A sum of squares for a compass model in a field on an infinite stub chain

Each site has a spin ½ with Pauli matrices X, Y, Z, and a string is a product of these. H is the sum of h over all shifts of the site numbers by multiples of 3. Enclose the ground-state energy per cell, e₀, for
  (a) h = 2Y₁Y₂ + 2X₁X₃ + 2Z₃Z₄ − X₁ − X₂ − X₃
  (b) h = −3Y₁Y₂ − X₁X₃ − 3Z₃Z₄ − Z₁ − Z₂ − 2Z₃

Bounds are rounded outwards (lower ones down, upper ones up). Unless stated otherwise, percentages come from the rounded numbers as printed.

(a) Giving each term its own lowest eigenvalue, e₀ ≥ −9. The aim is to write the energy as a constant plus squares A†A, whose means cannot be negative. H is unchanged by shifts. Average the ground state over them, and write ≃ between operators that then have equal means. In A†A, two strings with real coefficients leave a cross term only if they commute, and a relative factor i reverses that. Take
  A₁ = 3 − Y₁Y₂ + 6Z₃Z₄ + X₁ − 2iZ₃Y₄ − 5iZ₃X₄Y₅
    A₁†A₁ = 76 − 6Y₁Y₂ + 36Z₃Z₄ + 6X₁ − 12Y₁Y₂Z₃Z₄ + 12X₁Z₃Z₄ − 24X₄ + 60Y₄Y₅ ≃ 76 + 54Y₁Y₂ + 36Z₃Z₄ − 18X₁ − 12Y₁Y₂Z₃Z₄ + 12X₁Z₃Z₄
  A₂ = 9 + Y₁Y₂ + 8X₁X₃ + 6Z₃Z₄ − 2X₁ − 2X₃ − iY₃Z₄ − 2iY₄Z₅
    A₂†A₂ = 195 + 18Y₁Y₂ + 152X₁X₃ + 104Z₃Z₄ − 68X₁ − 80X₃ + 12Y₁Y₂Z₃Z₄ − 4Y₁Y₂X₃ − 8X₁Z₃Z₄ − 24Z₃X₄Z₅
  A₃ = 8Y₄ + 10Y₅ + 6iZ₅ + 3iZ₃X₄
    A₃†A₃ = 209 + 160Y₄Y₅ + 48Z₃Z₄ − 120X₅ + 36Z₃X₄Z₅ ≃ 209 + 160Y₁Y₂ + 48Z₃Z₄ − 120X₂ + 36Z₃X₄Z₅
Let W = 2A₁†A₁ + 3A₂†A₂ + 2A₃†A₃, and compare it with the energy term by term:
operator | coefficient in W | in 240h
Y₁Y₂ | 2·54 + 3·18 + 2·160 = 482 | 480
X₁X₃ | 3·152 = 456 | 480
Z₃Z₄ | 2·36 + 3·104 + 2·48 = 480 | 480
X₁ | 2·(−18) + 3·(−68) = −240 | −240
X₂ | 2·(−120) = −240 | −240
X₃ | 3·(−80) = −240 | −240
Y₁Y₂Z₃Z₄ | 2·(−12) + 3·12 = 12 | 0
X₁Z₃Z₄ | 2·12 + 3·(−8) = 0 | 0
Y₁Y₂X₃ | 3·(−4) = −12 | 0
Z₃X₄Z₅ | 3·(−24) + 2·36 = 0 | 0
1 | 2·76 + 3·195 + 2·209 = 1155 | 0
So 240h ≃ W − 1155 − 2Y₁Y₂ + 24X₁X₃ − 12Y₁Y₂Z₃Z₄ + 12Y₁Y₂X₃. As ⟨W⟩ ≥ 0 and no string's mean exceeds 1 in size, e₀ ≥ (−1155 − 2 − 24 − 12 − 12)/240 = −241/48 ≥ −5.0209.

For an upper bound, take these blocks side by side (unnormalized, with Z = 1 on ↑), repeated every six sites:
  |↑↑↑⟩ − 3|↑↑↓⟩ + 2|↑↓↑⟩ + |↑↓↓⟩ − |↓↑↑⟩ − 7|↓↑↓⟩ − |↓↓↑⟩ − 7|↓↓↓⟩ on sites 1, 2 and 3, with ⟨X₁⟩ = 22/115, ⟨Z₁⟩ = −17/23, ⟨X₂⟩ = 98/115, ⟨X₃⟩ = 26/115, ⟨Z₃⟩ = −101/115, ⟨X₁X₃⟩ = −38/115, ⟨Y₁Y₂⟩ = −58/115
  6|↑↑↑⟩ + |↑↑↓⟩ + 6|↑↓↑⟩ + |↑↓↓⟩ − |↓↑↑⟩ − 2|↓↑↓⟩ + 2|↓↓↑⟩ − |↓↓↓⟩ on sites 4, 5 and 6, with ⟨X₄⟩ = 1/14, ⟨Z₄⟩ = 16/21, ⟨X₅⟩ = 37/42, ⟨X₆⟩ = 2/7, ⟨Z₆⟩ = 5/6, ⟨X₄X₆⟩ = −17/42, ⟨Y₄Y₅⟩ = −19/42
A term's mean is the product of its parts' means in the blocks. The terms of h and of its shift by 3 give e₀ ≤ [2·(−58/115) + 2·(−38/115) + 2·(−101/115)·(16/21) − 22/115 − 98/115 − 26/115 + 2·(−19/42) + 2·(−17/42) + 2·(5/6)·(−17/23) − 1/14 − 37/42 − 2/7]/2 = −4087/966 ≤ −4.2308.

Hence −5.0209 ≤ e₀ ≤ −4.2308, a gap of 19% of the trial energy's depth below the spectrum's mean (at 0). A ring of 12 sites gives −4.352 (uncertified). Of the unrounded lower bound's slack in that ring, in shares rounded to add up, the squares in turn hold 35%, 41%, 6%, and the leftover terms 18%.

(b) Term by term, e₀ ≥ −11. Average as before. Take
  A₁ = 10 − X₁X₃ − 6Z₃Z₄ − 5Z₃ − 3iY₄X₅
    A₁†A₁ = 171 − 20X₁X₃ − 120Z₃Z₄ − 100Z₃ + 60Z₄ + 36Z₃X₄X₅ ≃ 171 − 20X₁X₃ − 120Z₃Z₄ − 100Z₃ + 60Z₁ + 36Z₃X₄X₅
  A₂ = 4Y₁ − 2Y₂ − 3iX₁ + iZ₁X₃
    A₂†A₂ = 30 − 16Y₁Y₂ − 24Z₁ − 8X₁X₃
  A₃ = 5Y₄ − 5Y₅ + 3iX₅ − 3iZ₃X₄
    A₃†A₃ = 68 − 50Y₄Y₅ − 30Z₃Z₄ − 30Z₅ − 18Z₃X₄X₅ ≃ 68 − 50Y₁Y₂ − 30Z₃Z₄ − 30Z₂ − 18Z₃X₄X₅
Let W = A₁†A₁ + 5A₂†A₂ + 2A₃†A₃:
operator | in W | in 60h
Y₁Y₂ | 5·(−16) + 2·(−50) = −180 | −180
X₁X₃ | −20 + 5·(−8) = −60 | −60
Z₃Z₄ | −120 + 2·(−30) = −180 | −180
Z₁ | 60 + 5·(−24) = −60 | −60
Z₂ | 2·(−30) = −60 | −60
Z₃ | −100 | −120
Z₃X₄X₅ | 36 + 2·(−18) = 0 | 0
1 | 171 + 5·30 + 2·68 = 457 | 0
So 60h ≃ W − 457 − 20Z₃. Thus e₀ ≥ (−457 − 20)/60 = −7.95.

For an upper bound, take the state, repeated every three sites:
  4|↑↑↑⟩ − |↑↓↓⟩ on sites 3, 4 and 5, with ⟨X₃⟩ = ⟨X₄⟩ = 0, ⟨Z₃⟩ = 1, ⟨Z₄⟩ = ⟨Z₅⟩ = ⟨Z₃Z₄⟩ = 15/17, ⟨Y₄Y₅⟩ = 8/17
This gives ⟨h⟩ = −3·(8/17) − 3·(15/17) − 15/17 − 15/17 − 2 = −133/17 ≤ −7.8235.

Hence −7.95 ≤ e₀ ≤ −7.8235, a gap of 1.6% of the trial energy's depth below the spectrum's mean (at 0). A ring of 12 sites gives −7.885. The squares hold 12%, 64%, 21%, and the leftover terms 3%.